Quantum free energy of a well with a radial sextic term at T = 1/2

With ħ and Boltzmann's constant 1, H = (p_x² + p_y²)/2 + V on the whole plane, and V = −x² + (1/2)y² + (1/8)(x² + y²)³. Bound F = −T ln Z, where Z = tr e^(−H/T).

Bounds are rounded outwards (lower ones down, upper ones up), and the gaps between them come from the printed numbers, unless stated otherwise.

Expanded, V = (1/8)x⁶ + (3/8)x⁴y² + (3/8)x²y⁴ + (1/8)y⁶ − x² + (1/2)y².

Take a Gaussian state centred at 0 with covariances [1/2, 0; 0, 3/10] in position and [7/10, 0; 0, 9/10] in momentum. By Wick, ⟨x⁶⟩ = 15/8, ⟨x⁴y²⟩ = 9/40, ⟨x²y⁴⟩ = 27/200, ⟨y⁶⟩ = 81/200, ⟨x²⟩ = 1/2 and ⟨y²⟩ = 3/10, so ⟨H⟩ = 4/5 + 15/64 + 27/320 + 81/1600 + 81/1600 − 1/2 + 3/20 = 87/100. The covariances' product has eigenvalues (n + ½)² = 27/100, 7/20, and those Bose occupations give the entropy S = Σ[(n + 1)ln(n + 1) − n ln n] ≈ 0.41157. Any state has ⟨H⟩ − TS ≥ F (Gibbs–Bogoliubov), so F ≤ 0.6643.

Oscillator states |n,m⟩ of frequencies 5/4 and 7/4 have ⟨H⟩ ≈ 0.16n³ + 0.20571n²m + 0.14694nm² + 0.058309m³ + 0.34286n² + 0.35265nm + 0.16093m² + 0.32133n + 1.4537m + 0.74475, whose lowest values are 0.745, 1.569, 2.418, 3.947, 4.039, 4.762. By Peierls's inequality their Boltzmann factors sum to at most Z, so all those with n, m ≤ 17 together give F ≤ 0.6409.

From below, V = (43/200)x² + (343/200)y² − 729/500 + P with P = ((1/8)x² + (1/8)y² + 9/20)(x² + y² − 9/5)² ≥ 0. Dropping P lowers every level, and leaves a harmonic well with floor −729/500 and ω² = 43/100, 343/100. The floor plus Σ T ln(2 sinh(ω/2T)), about −1.4580 + 0.1709 + 0.9135, gives F ≥ −0.3736.

Golden–Thompson, tr e^(A+B) ≤ tr e^A e^B, puts F above its classical value: Z ≤ (T/2π) ∫e^(−V/T). The first factor is 0.079577, and interval arithmetic puts the integral at most 14.259, so F ≥ −0.0632.

Jensen's inequality for paths about their centroid (Feynman–Hibbs) smears V with variance 1/(12T) = 1/6 into (1/8)x⁶ + (3/8)x⁴y² + (3/8)x²y⁴ + (1/8)y⁶ + (3/8)x⁴ + (3/4)x²y² + (3/8)y⁴ − (3/4)x² + (3/4)y² − 1/18. The same formula then bounds Z from below, with an integral of at least 3.99895, so F ≤ 0.5725.

Another split, picked for its gap in a larger basis, is V = (19/6)x² + (14/3)y² − 250/27 + P with P = ((1/8)x² + (1/8)y² + 5/6)(x² + y² − 10/3)². Now keep P, and let Π project on the harmonic well's states of few quanta. The levels of ΠHΠ bound F from above. Replacing P by the smaller PΠ(ΠPΠ)⁻¹ΠP (Bazley–Fox) bounds it from below, and changes only finitely many harmonic levels, so the rest sum exactly. Gaps are relative to the estimated mean energy above V's minimum, Δ ≈ 1.89.
quanta | states | F ≥ | F ≤ | gap/Δ | time
1 | 3 | −1.854 | 1.236 | 163% | <0.01 s
2 | 6 | −0.146 | 0.687 | 44% | <0.01 s
4 | 15 | 0.454 | 0.487 | 1.7% | <0.01 s
6 | 28 | 0.460 | 0.473 | 0.69% | 0.01 s
8 | 45 | 0.4640 | 0.4656 | 0.085% | 0.02 s
12 | 91 | 0.464335 | 0.464419 | 0.0044% | 0.05 s
16 | 153 | 0.4643563 | 0.4643641 | 0.00041% | 0.1 s
22 | 276 | 0.4643586 | 0.4643590 | 2.1×10⁻⁵% | 0.3 s
With 15 states the first levels lie in [0.592, 0.601], [1.26, 1.39], [2.24, 2.35], [2.82, 2.90], [3.27, 3.33], [4.30, 4.38]. With the first split, 45 states would leave an unrounded gap of 7.6% of Δ. That split's harmonic bound beats the first row's lower bound.

These are the bounds on F over a range of temperatures, with each simple method's parameters chosen anew.
T | harmonic: F ≥ | classical: F ≥ | 276 states | Gaussian: F ≤ | Peierls: F ≤ | Hibbs: F ≤
1 | −1.060 | −0.413 | [−0.060, −0.059] | 0.251 | 0.163 | −0.025
1/2 | −0.374 | −0.064 | [0.464, 0.465] | 0.665 | 0.641 | 0.573
1/4 | −0.184 | −0.204 | [0.579, 0.580] | 0.728 | 0.726 | 0.899
1/8 | −0.139 | −0.464 | [0.594, 0.595] | 0.731 | 0.730 | 2.218